Energy bounds for the spin-½ XXZ chain with nickel-mean bonds

An infinite chain has spins Sₙ of length ½ (ħ = 1). A bond of type A adds SˣₙSˣₙ₊₁ + SʸₙSʸₙ₊₁ + 2 SᶻₙSᶻₙ₊₁ to H, and one of type B adds 0.5 (SˣₙSˣₙ₊₁ + SʸₙSʸₙ₊₁) + SᶻₙSᶻₙ₊₁. The letters are those of the infinite word that A → ABBB, B → A generates. Bound the ground-state energy per site, e.

Bounds are rounded outwards (lower ones down, upper ones up). Gaps come from the printed bounds.

The word begins ABBBAAAABBBABBBABBBABBBA. The letter counts transform by [[1, 1], [3, 0]], with leading eigenvalue (1 + √13)/2, so A and B have frequencies (−1 + √13)/6 and (7 − √13)/6. Counting longer words in the substituted ones gives theirs likewise. Share each term equally among the windows of three spins that hold it. H is the sum of the windows' operators, so e is at least the mean of their lowest levels.

bonds | frequency | operator | lowest level
AA | (−5 + 2√13)/9 | 0.5 (Sˣ₁Sˣ₂ + Sʸ₁Sʸ₂) + Sᶻ₁Sᶻ₂ + 0.5 (Sˣ₂Sˣ₃ + Sʸ₂Sʸ₃) + Sᶻ₂Sᶻ₃ | −(1 + √3)/4 ≈ −0.6830
AB | (7 − √13)/18 | 0.5 (Sˣ₁Sˣ₂ + Sʸ₁Sʸ₂) + Sᶻ₁Sᶻ₂ + 0.25 (Sˣ₂Sˣ₃ + Sʸ₂Sʸ₃) + 0.5 Sᶻ₂Sᶻ₃ | −(3 + √33)/16 ≈ −0.5465
BA | (7 − √13)/18 | 0.25 (Sˣ₁Sˣ₂ + Sʸ₁Sʸ₂) + 0.5 Sᶻ₁Sᶻ₂ + 0.5 (Sˣ₂Sˣ₃ + Sʸ₂Sʸ₃) + Sᶻ₂Sᶻ₃ | −(3 + √33)/16 ≈ −0.5465
BB | (7 − √13)/9 | 0.25 (Sˣ₁Sˣ₂ + Sʸ₁Sʸ₂) + 0.5 Sᶻ₁Sᶻ₂ + 0.25 (Sˣ₂Sˣ₃ + Sʸ₂Sʸ₃) + 0.5 Sᶻ₂Sᶻ₃ | −(1 + √3)/8 ≈ −0.3415

So e ≥ −0.5028.

On four spins equal shares give −0.5284. Shares may depend on the word, if they still add up along the chain. These optimized and rounded ones do better:

bonds | frequency | operator | lowest level
AAA | (−10 + 4√13)/27 | 0.3 (Sˣ₁Sˣ₂ + Sʸ₁Sʸ₂) + 0.6 Sᶻ₁Sᶻ₂ + 0.4 (Sˣ₂Sˣ₃ + Sʸ₂Sʸ₃) + 0.8 Sᶻ₂Sᶻ₃ + 0.3 (Sˣ₃Sˣ₄ + Sʸ₃Sʸ₄) + 0.6 Sᶻ₃Sᶻ₄ | −0.7
AAB | (−5 + 2√13)/27 | 0.3 (Sˣ₁Sˣ₂ + Sʸ₁Sʸ₂) + 0.6 Sᶻ₁Sᶻ₂ + 0.7 (Sˣ₂Sˣ₃ + Sʸ₂Sʸ₃) + 1.4 Sᶻ₂Sᶻ₃ + 0.3 (Sˣ₃Sˣ₄ + Sʸ₃Sʸ₄) + 0.6 Sᶻ₃Sᶻ₄ | −(13 + 3√57)/40 ≈ −0.8912
ABB | (7 − √13)/18 | 0.1 (Sˣ₂Sˣ₃ + Sʸ₂Sʸ₃) + 0.2 Sᶻ₂Sᶻ₃ + 0.1 (Sˣ₃Sˣ₄ + Sʸ₃Sʸ₄) + 0.2 Sᶻ₃Sᶻ₄ | −(1 + √3)/20 ≈ −0.1366
BAA | (−5 + 2√13)/27 | 0.3 (Sˣ₁Sˣ₂ + Sʸ₁Sʸ₂) + 0.6 Sᶻ₁Sᶻ₂ + 0.7 (Sˣ₂Sˣ₃ + Sʸ₂Sʸ₃) + 1.4 Sᶻ₂Sᶻ₃ + 0.3 (Sˣ₃Sˣ₄ + Sʸ₃Sʸ₄) + 0.6 Sᶻ₃Sᶻ₄ | −(13 + 3√57)/40 ≈ −0.8912
BAB | (31 − 7√13)/54 | 0.3 (Sˣ₁Sˣ₂ + Sʸ₁Sʸ₂) + 0.6 Sᶻ₁Sᶻ₂ + Sˣ₂Sˣ₃ + Sʸ₂Sʸ₃ + 2 Sᶻ₂Sᶻ₃ + 0.3 (Sˣ₃Sˣ₄ + Sʸ₃Sʸ₄) + 0.6 Sᶻ₃Sᶻ₄ | −(4 + 3√6)/10 ≈ −1.1348
BBA | (7 − √13)/18 | 0.1 (Sˣ₁Sˣ₂ + Sʸ₁Sʸ₂) + 0.2 Sᶻ₁Sᶻ₂ + 0.1 (Sˣ₂Sˣ₃ + Sʸ₂Sʸ₃) + 0.2 Sᶻ₂Sᶻ₃ | −(1 + √3)/20 ≈ −0.1366
BBB | (7 − √13)/18 | 0.1 (Sˣ₁Sˣ₂ + Sʸ₁Sʸ₂) + 0.2 Sᶻ₁Sᶻ₂ + 0.3 (Sˣ₂Sˣ₃ + Sʸ₂Sʸ₃) + 0.6 Sᶻ₂Sᶻ₃ + 0.1 (Sˣ₃Sˣ₄ + Sʸ₃Sʸ₄) + 0.2 Sᶻ₃Sᶻ₄ | −0.35

So e ≥ −0.4993.

From above, cut the chain into blocks in symmetrized ground states, so that cut bonds average to zero. For example, open blocks have ground energies −1.000 for A, −0.500 for B, −2.186 for AAA, −1.750 for AAB, −1.561 for ABB, −1.366 for BAB and −1.093 for BBB. Optimized cuts give e ≤ −0.380 for blocks of up to 2 spins, −0.412 for 4, −0.431 for 6, −0.436 for 8, −0.439 for 10, −0.442 for 12 and −0.445 for 14. With up to six, the main blocks are BBABB (43% of the spins), BAAAA (18%) and AAAAB (18%). After 8 substitutions A and B become blocks of 1159 and 508 spins that tile the chain with the frequencies of A and B. On them, matrix-product states of bond dimension 16 have energies of at most −526.51 and −229.34, so the mean energy over the mean length gives e ≤ −0.453.

In the optimized lower bounds below, each window may pass to the next any operator on their common spins, which can beat the shares printed above. A gap is the distance to −0.453, as a fraction of |e| ≈ 0.453.

spins | words | equal shares | gap | optimized | gap | time
3 | 4 | −0.5028 | 11% | −0.5028 | 11% | 0.2 s
4 | 7 | −0.5284 | 17% | −0.497 | 9.7% | 0.5 s
5 | 9 | −0.486 | 7.3% | −0.471 | 4.0% | 1 s
6 | 10 | −0.495 | 9.3% | −0.468 | 3.3% | 3 s

Hence −0.468 ≤ e ≤ −0.453. The lower bound comes from the optimized windows of six spins in this table, by a separate certificate that is not printed.